Rydberg blockade on a 21-site fragment of the face-centred cubic lattice, at detuning Δ = 2

Among 21 atoms, the blockaded pairs are 1–3, 1–5, 1–7, 2–4, 2–6, 2–8, 3–5, 3–7, 4–6, 4–8, 5–7, 5–9, 5–11, 6–8, 6–10, 6–13, 7–9, 7–11, 7–12, 8–10, 8–12, 8–13, 9–11, 9–12, 9–14, 9–15, 10–12, 10–13, 10–15, 10–16, 11–14, 12–15, 13–16, 15–17, 17–18, 17–19, 18–20, 19–21. No such pair may be doubly excited. In units of half the Rabi frequency, H = −Σ σˣᵢ − Δk on the allowed configurations, where k counts excited atoms and Δ = 2. Bound the lowest energy E₀.

Bounds, including those on Hψ/ψ, ⟨k⟩ and the cliques' levels, are rounded outwards (lower ones down, upper ones up). Widths come from the printed bounds.

Keeping the blockade only inside the cliques {1,3,5,7}, {2,4,6,8}, {9,11,14}, {10,12,15}, {13,16}, {17}, {18,20}, {19,21} enlarges the space, which can only lower the energy. Each clique is then a superatom whose drive grows as √size, with lowest level −(2 + √(4 + 4×4))/2 > −3.237, −(2 + √(4 + 4×3))/2 = −3, −(2 + √(4 + 4×2))/2 > −2.733 and −(2 + √(4 + 4×1))/2 > −2.415, so E₀ ≥ −2×3.237 − 2×3 − 3×2.733 − 2.415 = −23.088.

Off-diagonal elements are ≤ 0, so E₀ ≥ min Hψ/ψ for any ψ > 0 (Barta). The N(k) configurations with k excitations leave at most F(k) atoms free to be excited. Take ψ = 1ᵏ. Then Hψ/ψ (last column) is lowest for an excited set that leaves the most free:
k | N | such a set | its free atoms | F | −k − 2k − F ≥
0 | 1 | {} | {1…21} | 21 | −21
1 | 21 | {20} | {1…17,19,21} | 19 | −22
2 | 172 | {20,21} | {1…17} | 17 | −23
3 | 713 | {17,20,21} | {1…14,16} | 15 | −24
4 | 1626 | {14,17,20,21} | {1…8,10,12,13,16} | 12 | −24
5 | 2068 | {14,16,17,20,21} | {1…8,12} | 9 | −24
6 | 1388 | {12,14,16,17,20,21} | {1…6} | 6 | −24
7 | 408 | {1,11,12,16,17,20,21} | {2,4,6} | 3 | −24
8 | 25 | {1,2,11,12,13,17,20,21} | {} | 0 | −24
So this ψ gives E₀ ≥ −24.00. From above, ψ = 1.4ᵏ weights the rows by N×1.96ᵏ ≈ 1, 41.2, 661, 5369, 23,996, 59,818, 78,691, 45,337, 5445. The unrounded weights give ⟨k⟩ ≥ 5.678, so E₀ ≤ −(2 + 2/1.4)⟨k⟩ ≤ −19.46.

Now let ψ be any function of k. Barta gives E₀ ≥ −24 if every ratio r(k) = ψ(k+1)/ψ(k) has F(k)r(k) ≤ 24 − 2k − k/r(k−1). Rounding each down:
  r(0) = 24/21 → 1.142
  r(1) = (24 − 2 − 1/1.142)/19 → 1.111
  r(2) = (24 − 4 − 2/1.111)/17 → 1.07
  r(3) = (24 − 6 − 3/1.07)/15 → 1.013
  r(4) = (24 − 8 − 4/1.013)/12 → 1.004
  r(5) = (24 − 10 − 5/1.004)/9 → 1.002
  r(6) = (24 − 12 − 6/1.002)/6 → 1.001
  r(7) = (24 − 14 − 7/1.001)/3 → 1.002
and finally 24 − 16 − 8/1.002 ≈ 0.016 ≥ 0. This is a tridiagonal eigenproblem with squared off-diagonals (k+1)F(k) = 21, 38, 51, 60, 60, 54, 42, 24. Rayleigh's upper bound replaces F(k) by its mean (k+1)N(k+1)/N(k), giving 21, 2²×172/21 ≈ 32.8, 3²×713/172 ≈ 37.3, 4²×1626/713 ≈ 36.5, 5²×2068/1626 ≈ 31.8, 6²×1388/2068 ≈ 24.2, 7²×408/1388 ≈ 14.4, 8²×25/408 ≈ 3.92.

Or each excited atom brings its own factor:
atoms | neighbours | factor | true occupation ≈
20, 21 | 20: {18} | 1.75 | 0.84
14, 16 | 14: {9,11} | 1.25 | 0.55
18, 19 | 18: {17,20} | 0.82 | 0.01
1, 2, 3, 4 | 1: {3,5,7} | 0.91 | 0.31
17 | 17: {15,18,19} | 1.75 | 0.82
11, 13 | 11: {5,7,9,14} | 1.25 | 0.23
15 | 15: {9,10,12,17} | 0.82 | 0.01
5, 6 | 5: {1,3,7,9,11} | 0.91 | 0.13
12 | 12: {7,8,9,10,15} | 1.59 | 0.80
7, 8 | 7: {1,3,5,9,11,12} | 0.7 | 0.004
9, 10 | 9: {5,7,11,12,14,15} | 0.47 | 0.004
Of the 6422 configurations, none is worse than the first of these three:
  {1,2,9,10,17,20,21} excited, none free: −14 − 2/0.91 − 2/0.47 − 3/1.75 ≥ −22.168
  {5,6,12,14,16,17,20,21} excited, none free: −16 − 2/0.91 − 1/1.59 − 2/1.25 − 3/1.75 ≥ −22.142
  {2,5,12,14,16,17,20,21} excited, none free: −16 − 2/0.91 − 1/1.59 − 2/1.25 − 3/1.75 ≥ −22.142
So E₀ ≥ −22.168, against −24.00 with one factor.

Barta's and Rayleigh's bounds, each optimized separately, with parameters counted after symmetry and widths relative to the 4.9295 that driving provably gains below −16:
  ψ(k), from the two tridiagonal eigenvalues (8 parameters): [−23.9956, −19.5375], 90%
  a factor per excited atom (11 parameters, 0.1 s): [−22.1295, −20.8986], 25%
  × a function of k (18 parameters, 0.2 s): [−21.7001, −20.8999], 16%
  × a factor per free atom (26 parameters, 0.7 s): [−21.0737, −20.9273], 3.0%
  × second-neighbour pair factors (43 parameters, 1 s): [−21.0323, −20.9275], 2.1%
  eigenvector (all 6422 configurations): [−20.9296, −20.9295]

Eigenvectors also give E₀ ≥ −19.3581 at Δ = 1.75 and −22.5595 at 2.25. By concavity in Δ, the ground state's ⟨k⟩ lies between 4(20.9295 − 19.3581) = 6.2856 and 4(22.5595 − 20.9295) = 6.52.